Gap between bands −2 and −1 in the continuum model of graphene twisted by 2°

Write wave vectors in the basis of two unit moiré reciprocal vectors, the second 60° anticlockwise of the first, so that G has integer entries and K = (1/3, 1/3). In one valley and in meV, layer 1 has 600 σ·p with p = k + G + K, and layer 2 has 600 σ·p with p = k + G − K. Tunnelling from 2 to 1 is T = Σ (70 + 120 σ·n) exp(iq·r), over q = (−1/3, −1/3), (2/3, −1/3), (−1/3, 2/3), where n is q's direction turned anticlockwise by 90°. Number the bands in order as …, −1, 1, …, continuing from the bare cones. Bound Δ = min E₋₁(k) − max E₋₂(k).

Bounds, including those on ‖W‖ and |k| below, are rounded outwards (lower ones down, upper ones up). Percentages and bounds on Δ come from the printed numbers.

T is 70 times one sum of three phases on its diagonal, and 120 times two others off it, and the three sums' squared sizes add up to 9. So W, which is all of H but the kinetic term, has ‖W‖ ≤ 3√(70² + 120²) ≤ 417.

H has no lowest level, so a truncated matrix A gives no bound by itself. In the window |E| < 330, and for |k| ≤ 0.578, an omitted wave keeps a margin d = 600(|G ± K| − 0.578) − 417 − 330. If every d is positive, the omitted block of H − E has an inverse between ±1/d, even while W is being switched on. So by the Schur complement, with N states kept, bands −2 and −1 lie between levels N/2 − 1 and N/2 of A − R and the same levels of A + R, where R = Σ W|p⟩⟨p|W/d over the omitted states. A bound counts only if it falls inside the window. Where a coarse search puts the edges:

states | least d | E₋₂ at (1/6, 0), in A | certified | E₋₁ at Γ, in A | certified
24 | 600(√(7/3) − 0.578) − 747 ≈ −177 | −178.73 | no bound | −121.44 | no bound
48 | 600(√(13/3) − 0.578) − 747 ≈ 155 | −178.14 | [−178.8, −177.3] | −120.97 | [−121.6, −120.2]
108 | 600(√(25/3) − 0.578) − 747 ≈ 638 | −178.126 | [−178.127, −178.126] | −120.967 | [−120.968, −120.966]

In A, E₋₂ is too low with 24 or 48 states, and E₋₁ is too low with 24 states. Threefold rotations leave 1/3 of the zone, a polygon with corners Γ = (0, 0), M′ = (1/2, −1/2), M = (0, 1/2), K′ = (2/3, −1/3) and K = (1/3, 1/3).

k | bare cones | E₋₂ | E₋₁
Γ | −346, −346 | [−194.0, −193.9] | [−121.0, −120.9]
M′ | −173, −173 | [−239.9, −239.8] | [−50.9, −50.8]
K | −346, 0 | [−284.9, −284.8] | [−0.1, 0.1]
K′ | −346, 0 | [−284.9, −284.8] | [−0.1, 0.1]

A is affine in k. On a triangle, the top Ritz value of A + R in the centre's states up to band −2 is convex, and so greatest at a corner. Six triangles give E₋₂ ≤ −142.0:

corners | top Ritz value there
Γ, M, (1/6, 1/6) | −142.0, −222.9, −210.3
Γ, (1/3, −1/6), K | −144.1, −146.8, −235.1
Γ, M′, (1/3, −1/6) | −142.0, −222.9, −210.3
(1/6, 1/6), M, K | −209.0, −223.8, −272.0
(1/3, −1/6), M′, K′ | −209.0, −223.8, −272.0
(1/3, −1/6), K′, K | −179.4, −258.1, −188.0

For E₋₁, add to A − R a large multiple of the projector on the centre's states up to band −2. By its rank, the least eigenvalue is still at most the level that bounds E₋₁. That is concave, and so least at a corner. Six triangles give E₋₁ ≥ −157.8:

corners | least eigenvalue there
Γ, M, (1/6, 1/6) | −157.8, −68.5, −69.9
Γ, (1/3, −1/6), K | −154.2, −124.2, −73.2
Γ, M′, (1/3, −1/6) | −157.8, −68.5, −69.9
(1/6, 1/6), M, K | −71.1, −67.5, −16.7
(1/3, −1/6), M′, K′ | −71.1, −67.5, −16.7
(1/3, −1/6), K′, K | −85.2, −43.7, −112.4

Conversely, E₋₂ ≥ −178.109 at (11/64, 0), found by the bisection below, and E₋₁ ≤ −120.966 at Γ, so Δ ≤ 57.143. The slack is the distance to that, as a share of its size. Now bisect the worst cell repeatedly, each half keeping its parent's bound if that is better.

triangles | max E₋₂ ≤ | min E₋₁ ≥ | Δ ≥ | slack | time
6 + 6 | −142.0 | −157.8 | −15.8 | 128% | 0.2 s
24 + 24 | −173.8 | −124.9 | 48.9 | 14% | 1.0 s
100 + 100 | −178.078 | −120.968 | 57.110 | 0.058% | 4.4 s

So 57.110 ≤ Δ ≤ 57.143 meV. Discarding the cells whose bounds rule them out puts the maximum within 0.028 of (11/64, 0) and the minimum within 0.00057 of Γ, up to symmetry, so the gap is indirect.